Two-sided bounds on the three lowest ³P° levels of Ca¹⁸⁺

Two electrons move in continuous space around a fixed nucleus of charge 20. In atomic units,
H = p₁²/2 + p₂²/2 − 20/r₁ − 20/r₂ + 1/r₁₂.
The ³P° sector has L = 1, odd parity and antisymmetry in the positions of 1 and 2. Its continuum starts at E∞ = −200, the 1s energy of Ca¹⁹⁺. Enclose its lowest levels E₁ ≤ E₂ ≤ E₃, relative to the binding energies Bₖ = E∞ − Eₖ.

Bounds and the final ranges are rounded outwards (lower ends down, upper ends up). Gaps, shortfalls and percentages in the text come from the printed numbers, unless stated otherwise.

Dropping the repulsion. Removing the positive term 1/r₁₂ lowers every level and leaves the hydrogenic energies −200/n₁² − 200/n₂², of which those with both particles above 1s lie in the continuum. So E₁ ≥ −250.00 (1s2p), E₂ ≥ −222.23 (1s3p), E₃ ≥ −212.50 (1s4p) and E₄ ≥ −208.00 (1s5p). These products are antisymmetrized. The radial functions begin 1s ∝ exp(−20r), 2p ∝ r exp(−10r), 3p ∝ r(1 − (10/3)r) exp(−(20/3)r), 4p ∝ r(1 − 5r + 5r²) exp(−5r) and 5p ∝ r(1 − 6r + 9.6r² − 4.27r³) exp(−4r).

Bazley's projection. Part of the repulsion can be put back: summed over the lowest j of these states, Cauchy–Schwarz gives 1/r₁₂ ≥ Σ |m⟩(D⁻¹)ₘₙ⟨n| with Dₘₙ = ⟨m|r₁₂|n⟩. For 1s2p, 1s3p, 1s4p and 1s5p,
D ≈ [0.269, −0.0825, −0.0335, −0.0200; −0.0825, 0.632, −0.186, −0.0754; −0.0335, −0.186, 1.15, −0.317; −0.0200, −0.0754, −0.317, 1.83],
D⁻¹ ≈ [3.94, 0.598, 0.242, 0.110; 0.598, 1.78, 0.343, 0.139; 0.242, 0.343, 0.984, 0.187; 0.110, 0.139, 0.187, 0.586],
whose diagonal keeps 87%, 85%, 83% and 76% of their mean repulsions 4.51, 2.09, 1.19 and 0.771. Adding such a matrix, unrounded, to the j energies and diagonalizing gives the bounds below, for some of the j tried. States left out keep their energies, and are named in brackets where they set a bound.
j | up to | E₁ ≥ | E₂ ≥ | E₃ ≥ | E₄ ≥
1 | 1s2p | −246.29 | −222.23 (1s3p) | −212.50 (1s4p) | −208.00 (1s5p)
2 | 1s3p | −246.14 | −220.57 | −212.50 (1s4p) | −208.00 (1s5p)
3 | 1s4p | −246.10 | −220.48 | −211.57 | −208.00 (1s5p)
4 | 1s5p | −246.08 | −220.45 | −211.52 | −207.41
5 | 1s6p | −246.07 | −220.44 | −211.50 | −207.37
14 | 1s15p | −246.05 | −220.41 | −211.47 | −207.34

Temple and Lehmann. Take the bound on E₄ as ρ = −207.34. No level lies between E₃ and ρ, so (H − E₃)(H + 207.34) ≥ 0. Any ψ with ⟨H⟩ < −207.34 and variance σ² then gives E₃ ≥ ⟨H⟩ − σ²/(−207.34 − ⟨H⟩). Temple's bound uses the third Rayleigh–Ritz function, and Lehmann's the function that maximizes the right-hand side, among
ψ = [w₂P(Ω) + w₁P(Ω − 2)] exp(−20r₁ − 4.8r₂) + w₂P(Ω − 2) exp(−23r₁ − 23r₂) − (1 ↔ 2),
where wⱼ = xⱼ + iyⱼ, and each P(n) is any polynomial of degree n in r₁, r₂, r₁₂ (absent for n < 0). For φ = w₂ exp(−20r₁ − 4.8r₂), with θᵢ the angle at particle i,
Hφ/φ ≈ −211.52 − 10.4/r₂ + 1/r₁₂,
[H, r₁₂]φ/φ ≈ −3/r₁₂ + 20 cos θ₁ + 4.8 cos θ₂ + w₁/(w₂r₁₂),
so a factor 1 + 0.5r₁₂ cancels φ's pole at r₁₂ = 0. In ψ the exchange term adds a node there, which changes that factor to 1 + 0.25r₁₂. The table gives the Ritz upper bound, that function's variance, the two lower bounds, and the gap from Lehmann to Ritz.
Ω | terms | Ritz | σ² | Temple | Lehmann | gap/B₃ | seconds
1 | 4 | −28 | 16500 | – | – | – | 0.02
2 | 12 | −211.331 | 0.249 | −211.394 | −211.391 | 0.0053 | 0.06
3 | 28 | −211.332 | 0.0893 | −211.355 | −211.348 | 0.0014 | 0.1
4 | 55 | −211.33225 | 0.0134 | −211.3357 | −211.3346 | 2.1e-4 | 0.3
5 | 96 | −211.33227 | 0.00135 | −211.33261 | −211.33248 | 1.9e-5 | 0.9
6 | 154 | −211.332271 | 1.13e-4 | −211.332300 | −211.332289 | 1.6e-6 | 2
7 | 232 | −211.3322712 | 1.65e-5 | −211.3322754 | −211.3322738 | 2.3e-7 | 5
Up to Ω = 1 the Ritz value exceeds −207.34, so no lower bound is given. Interval arithmetic certifies −211.3322738 ≤ E₃ ≤ −211.3322712, and the upper bound gives the scale B₃ ≈ 11.33.

A certificate of 10 terms:
ψ = (1 − 4.82r₂ + 0.0203r₁₂ + 4.62r₂² − 0.0366r₁₂² + 0.0267r₂r₁₂²) w₂ exp(−20r₁ − 4.8r₂) + (−0.0101r₁) w₁ exp(−20r₁ − 4.8r₂) + (0.0131 + 0.15r₁ + 0.361r₁₂) w₂ exp(−23r₁ − 23r₂) − (1 ↔ 2)
has ⟨H⟩ ≈ −211.3316 and σ² ≈ 0.0768. Subtracting 0.0768/3.9916 gives E₃ ≥ −211.351, which is 0.0017 B₃ short of the upper bound. Refitting without each term in turn, with unrounded coefficients, multiplies the shortfall by 370, 410, 1.2, 470, 1.3, 1.2, 1.1, 1.1, 1.2, 2.0.

Uncertified moments of three trial functions for E₃, where a cusp is the mean logarithmic slope of ψ at contact:
function | Ritz, Ω = 2 | Lehmann, Ω = 2 | Ritz, Ω = 7
⟨r₁⟩ = ⟨r₂⟩ | 0.6355 | 0.6358 | 0.6400
⟨r₁₂⟩ | 1.200 | 1.200 | 1.208
⟨1/r₁₂⟩ | 1.155 | 1.153 | 1.142
cusp in r₁ (Kato's value: −20) | −20.00 | −20.00 | −20.00

Level 2. The lower bound on E₃, rounded down, now serves as ρ = −211.34, with
ψ = [w₂P(Ω) + w₁P(Ω − 2)] exp(−20r₁ − 8.2r₂) + w₂P(Ω − 2) exp(−23r₁ − 23r₂) − (1 ↔ 2). Its first term has Hφ/φ ≈ −233.62 − 3.6/r₂ + 1/r₁₂.
Ω | terms | Ritz | σ² | Temple | Lehmann | gap/B₂ | seconds
1 | 4 | −216.9 | 159 | −246 | −244 | 1.3 | 0.02
2 | 12 | −219.99 | 25.2 | −223.0 | −220.42 | 0.021 | 0.07
3 | 28 | −220.171 | 1.73 | −220.37 | −220.185 | 6.9e-4 | 0.1
4 | 55 | −220.17821 | 0.0630 | −220.1854 | −220.17884 | 3.1e-5 | 0.3
5 | 96 | −220.178373 | 0.00204 | −220.17861 | −220.178424 | 2.5e-6 | 0.8
6 | 154 | −220.1783766 | 9.92e-5 | −220.178388 | −220.1783830 | 3.2e-7 | 2
7 | 232 | −220.1783766 | 1.78e-5 | −220.1783787 | −220.1783780 | 6.9e-8 | 5
At Ω = 2, by the unrounded values, Lehmann gives up about 0.14 in ⟨H⟩ to cut σ² from 25.2 to 4.71. So −220.1783780 ≤ E₂ ≤ −220.1783766, and the upper bound gives the scale B₂ ≈ 20.18.

A certificate of 9 terms:
ψ = (1 − 2.3r₂ − 0.16r₁r₂ + 0.15r₁r₁₂ − 9.4r₂³) w₂ exp(−20r₁ − 8.2r₂) + (−0.097 − 0.84r₂ − 0.43r₁ + 0.41r₁₂) w₂ exp(−23r₁ − 23r₂) − (1 ↔ 2)
has ⟨H⟩ ≈ −220.1509 and σ² ≈ 0.450. Subtracting 0.450/8.8109 gives E₂ ≥ −220.202, which is 0.0012 B₂ short of the upper bound. Refitted without each term in turn, the shortfall grows by factors of 110, 34, 1.2, 1.2, 250, 3.4, 1.5, 1.6, 2.5.

Where the slack in E₂ is. By quadrature, each range of the larger distance holds these shares of the Ritz function's probability and variance:
max(r₁, r₂) | probability at Ω = 5 | σ² at Ω = 2 | σ² at Ω = 5
below 0.03 | < 0.1% | 7.8% | 18.3%
0.03 to 0.1 | 1.1% | 50.0% | 42.9%
0.1 to 0.7 | 56.9% | 37.3% | 30.5%
0.7 to 2 | 42.0% | 4.9% | 7.9%
above 2 | < 0.1% | < 0.1% | 0.4%

Level 1. The lower bound on E₂, rounded down, now serves as ρ = −220.2, with
ψ = [w₂P(Ω) + w₁P(Ω − 2)] exp(−20r₁ − 12r₂) + w₂P(Ω − 2) exp(−23r₁ − 23r₂) − (1 ↔ 2). Its first term has Hφ/φ ≈ −272 + 4/r₂ + 1/r₁₂.
Ω | terms | Ritz | σ² | Temple | Lehmann | gap/B₁ | seconds
0 | 1 | −242 | 245 | −254 | −254 | 0.26 | 0.01
1 | 4 | −245.417 | 21.6 | −246.28 | −245.72 | 0.0067 | 0.02
2 | 12 | −245.5573 | 0.830 | −245.591 | −245.5624 | 1.1e-4 | 0.05
3 | 28 | −245.55926 | 0.0316 | −245.5606 | −245.55982 | 1.2e-5 | 0.1
4 | 55 | −245.55929 | 0.00361 | −245.55944 | −245.55941 | 2.6e-6 | 0.4
5 | 96 | −245.5592989 | 6.22e-4 | −245.559324 | −245.559318 | 4.2e-7 | 0.9
6 | 154 | −245.55929908 | 1.15e-4 | −245.5593037 | −245.5593024 | 7.3e-8 | 2
So −245.5593024 ≤ E₁ ≤ −245.55929908, and the upper bound gives the scale B₁ ≈ 45.56.

A certificate of 8 terms:
ψ = (1 + 2.1r₂ + 0.19r₁₂ + 3r₂² − 0.64r₁r₂ + 0.64r₁r₁₂ − 0.24r₁₂² + 3.1r₂³) w₂ exp(−20r₁ − 12r₂) − (1 ↔ 2)
has ⟨H⟩ ≈ −245.55751 and σ² ≈ 0.1239. Subtracting 0.1239/25.35751 gives E₁ ≥ −245.5624, which is 6.8e-5 B₁ short of the upper bound. Refitted without each term in turn, the shortfall grows by factors of 1700, 160, 10, 6.9, 2.9, 3.0, 3.6, 1.9.

Lehmann's bound on E₁ at Ω = 5, with other proved values of ρ, each rounded down, and its shortfall from the upper bound −245.55929908:
level that ρ bounds, and how | ρ | E₁ ≥ | shortfall/B₁
E₂, no repulsion | −222.3 | −245.559320 | 4.6e-7
E₂, Bazley, j = 14 | −220.5 | −245.559318 | 4.2e-7
E₂, as above | −220.2 | −245.559318 | 4.2e-7
Lehmann's method can also skip a level. Bazley gives E₃ ≥ −211.5, and if (H − E)(H + 211.5) is negative on a two-dimensional space, then two levels lie in between, so E₁ > E. At Ω = 5 that gives E₁ ≥ −245.559313, and cuts the shortfall from 4.2e-7 to 3.1e-7 B₁.
Taking E∞ for ρ, as if no level lay between, would return −212, which exceeds the upper bound and is false.

Larger spaces. Extra terms can go into a higher degree, or into tighter exponentials. With each ρ unchanged:
level | added to ψ | Ω | terms | Ritz | Lehmann | gap/Bₖ | seconds
E₁ | none | 9 | 460 | −245.559299115 | −245.559299194 | 1.7e-9 | 20
E₁ | w₂P(Ω − 3) exp(−69r₁ − 69r₂) | 9 | 544 | −245.5592991156 | −245.5592991206 | 1.1e-10 | 30
E₁ | w₂P(Ω − 3) exp(−69r₁ − 69r₂) + w₂P(Ω − 4) exp(−210r₁ − 210r₂) | 10 | 820 | −245.55929911567 | −245.55929911627 | 1.3e-11 | 70
E₂ | none | 9 | 460 | −220.17837666 | −220.17837681 | 7.4e-9 | 30
E₂ | w₂P(Ω − 3) exp(−69r₁ − 69r₂) | 9 | 544 | −220.1783766686 | −220.1783766780 | 4.7e-10 | 40
E₂ | w₂P(Ω − 3) exp(−69r₁ − 69r₂) + w₂P(Ω − 4) exp(−210r₁ − 210r₂) | 10 | 820 | −220.1783766687 | −220.1783766699 | 5.9e-11 | 100
E₃ | none | 9 | 460 | −211.33227125 | −211.33227152 | 2.4e-8 | 20
E₃ | w₂P(Ω − 3) exp(−69r₁ − 69r₂) | 9 | 544 | −211.332271259 | −211.332271279 | 1.8e-9 | 20
E₃ | w₂P(Ω − 3) exp(−69r₁ − 69r₂) + w₂P(Ω − 4) exp(−210r₁ − 210r₂) | 10 | 820 | −211.3322712595 | −211.3322712621 | 2.3e-10 | 70
Each level's first gap divided by its second is 15 for E₁, 16 for E₂ and 13 for E₃. The best bounds are −245.55929911627 ≤ E₁ ≤ −245.55929911567, −220.1783766699 ≤ E₂ ≤ −220.1783766687 and −211.3322712621 ≤ E₃ ≤ −211.3322712595.

Bazley's slack. At j = 14, with an eigenvector of about 1.00 1s2p − 0.025 1s3p − 0.0078 1s4p − 0.0039 1s5p + …, the bound E₁ ≥ −246.05 falls short of the best upper bound by 0.011 B₁. By the unrounded bounds, adding the single state 2s2p recovers 5.5% of the shortfall, 2s3p 0.46%, 2p3s 0.28%, 2p3d 1.1%, 3s3p 0.025% and 3p3d 0.15%. These gains needn't add, and these states together recover 8.4%.

What follows. Far out, the outer electron feels −19/r, so B = 180.5/ν² defines an effective quantum number ν. One unit of energy is about 27.211 eV, and the approximate values come from the lower ends. The last 3 columns show how far each lower bound falls short of the best upper one, divided by that level's scale.
k | Bₖ | ≈ Bₖ in eV | ν | no repulsion | Bazley | Lehmann
1 | 45.55929911567 to 45.55929911627 | 1240 | 1.9904 to 1.9905 | 0.097 | 0.011 | 1.3e-11
2 | 20.1783766687 to 20.1783766699 | 549 | 2.9908 to 2.9909 | 0.10 | 0.011 | 5.9e-11
3 | 11.3322712595 to 11.3322712621 | 308 | 3.9909 to 3.9910 | 0.10 | 0.012 | 2.3e-10
A separate calculation by the same method puts the ¹S ground state between −387.65723383318 and −387.65723383315, so in this nonrelativistic model E₁ lies 142.09793471688 to 142.09793471751 above it, or about 3867 eV.